Two electrons on a ring with two barriers

Two electrons (ħ = m = 1) move in the continuum on a ring of circumference 4, with −2 ≤ x ≤ 2, in the potential v(x) = 0.5χ[−1.5, −0.5] + 2χ[0.75, 1.25], where χ is 1 on its interval and 0 elsewhere. They have the softened Coulomb repulsion w(r) = 1/√(r² + 0.0625) along the chord r = (4/π)|sin(πΔx/4)|. E is the lowest singlet without flux. What does a flux Φ of half a quantum do?

Bounds, including those on w and one-electron levels, are rounded outwards (lower ones down, upper ones up). Gaps come from the printed numbers.

The lowest one-electron levels are:
Φ | orbital | free wavenumber | energy to first order in v | certified at least
0 | 1 | 0 | 0 + 0.375 | 0.317
0 | 2, 3 | ±(1/2)π | 1.234 + 0.375 ± 0.305 | 1.301, 1.876
0 | 4, 5 | ±π | 4.935 + 0.375 ± 0.159 | 5.144, 5.500
½ | 1, 2 | ±(1/4)π | 0.308 + 0.375 ± 0.131 | 0.536, 0.711
Dropping w gives E ≥ 2 × 0.317 = 0.634, and w ≥ w(4/π) ≥ 0.770 raises that to 1.404.

A preliminary trial state gives E ≤ 1.93. Bazley's inequality w ≥ P[P(w + c)⁻¹P]⁻¹P − c holds for any projection P and shift c > 0. If P keeps the orbital products with energy under the cutoff 1.93 + c, all others stay at or above 1.93, and a finite matrix gives the bound. For the orbitals (1,1) alone, ⟨w⟩ ≈ 1.520 would become 1/0.7154 − 0.2 ≈ 1.198 at c = 0.2. The cutoff 2.13 keeps (1,1) and (1,2), where 1/(w + 0.2) ≈ [[0.715, 0], [0, 0.519]]. From unrounded entries and orbital energies, H becomes [[1.8337, 0], [0, 3.3471]], which gives 1.833. The final trial state's main configurations in the first eight orbitals have these uncertified weights.
orbitals | energy | in that matrix's lowest state | in the final trial state
(1,1) | 2 × 0.317 = 0.634 | 1.0000 | 0.9247
(2,2) | 2 × 1.301 = 2.602 | left out | 0.0566
(3,3) | 2 × 1.876 = 3.752 | left out | 0.0146
(1,3) | 0.317 + 1.876 = 2.193 | left out | 0.0036
(4,4) | 2 × 5.144 = 10.288 | left out | 0.0002
all others | – | under 0.0005 | 0.0003

Rayleigh–Ritz gives upper bounds, and gaps are relative to w's effect, 1.30.
c | cutoff | states | lower | upper | gap | time
0.2 | 2.13 | 2 | 1.83 | 2.16 | 25% | 20 ms
3 | 4.93 | 6 | 1.921 | 1.935 | 1.1% | 20 ms
10 | 11.93 | 17 | 1.9287 | 1.9306 | 0.15% | 20 ms
30 | 31.93 | 44 | 1.92963 | 1.92992 | 0.022% | 20 ms
So 1.92963 ≤ E ≤ 1.92992. The trial state has ⟨w⟩ ≈ 1.13 and largest natural occupations 1.856, 0.113, 0.030, under 0.001.

The same method encloses the other states.
state | bound without w | main orbitals and weight | lower | upper | minus E
lowest triplet at Φ = 0 | 1.618 | (1,2), over 99% | 2.535131 | 2.535194 | [0.605211, 0.605564]
lowest singlet at Φ = ½ | 1.072 | (1,1), 64% | 2.35153 | 2.35172 | [0.42161, 0.42209]
lowest triplet at Φ = ½ | 1.247 | (1,2), over 99% | 2.179501 | 2.179588 | [0.249581, 0.249958]
The flux raises the ground state by between 0.249581 and 0.249958. The ground state is a singlet at Φ = 0 and a triplet at Φ = ½.

Other repulsions give:
w | ground state at Φ = 0 | at Φ = ½ | shift
0.1/√(r² + 0.0625) | singlet [0.78501, 0.78508] | singlet [1.23767, 1.23770] | [0.45259, 0.45269]
0.25/√(r² + 0.0625) | singlet [0.99881, 0.99891] | singlet [1.46078, 1.46085] | [0.46187, 0.46204]
0.5/√(r² + 0.0625) | singlet [1.33158, 1.33176] | triplet [1.71697, 1.71704] | [0.38521, 0.38546]
1.5/√(r² + 0.0625) | singlet [2.46854, 2.46885] | triplet [2.63670, 2.63683] | [0.16785, 0.16829]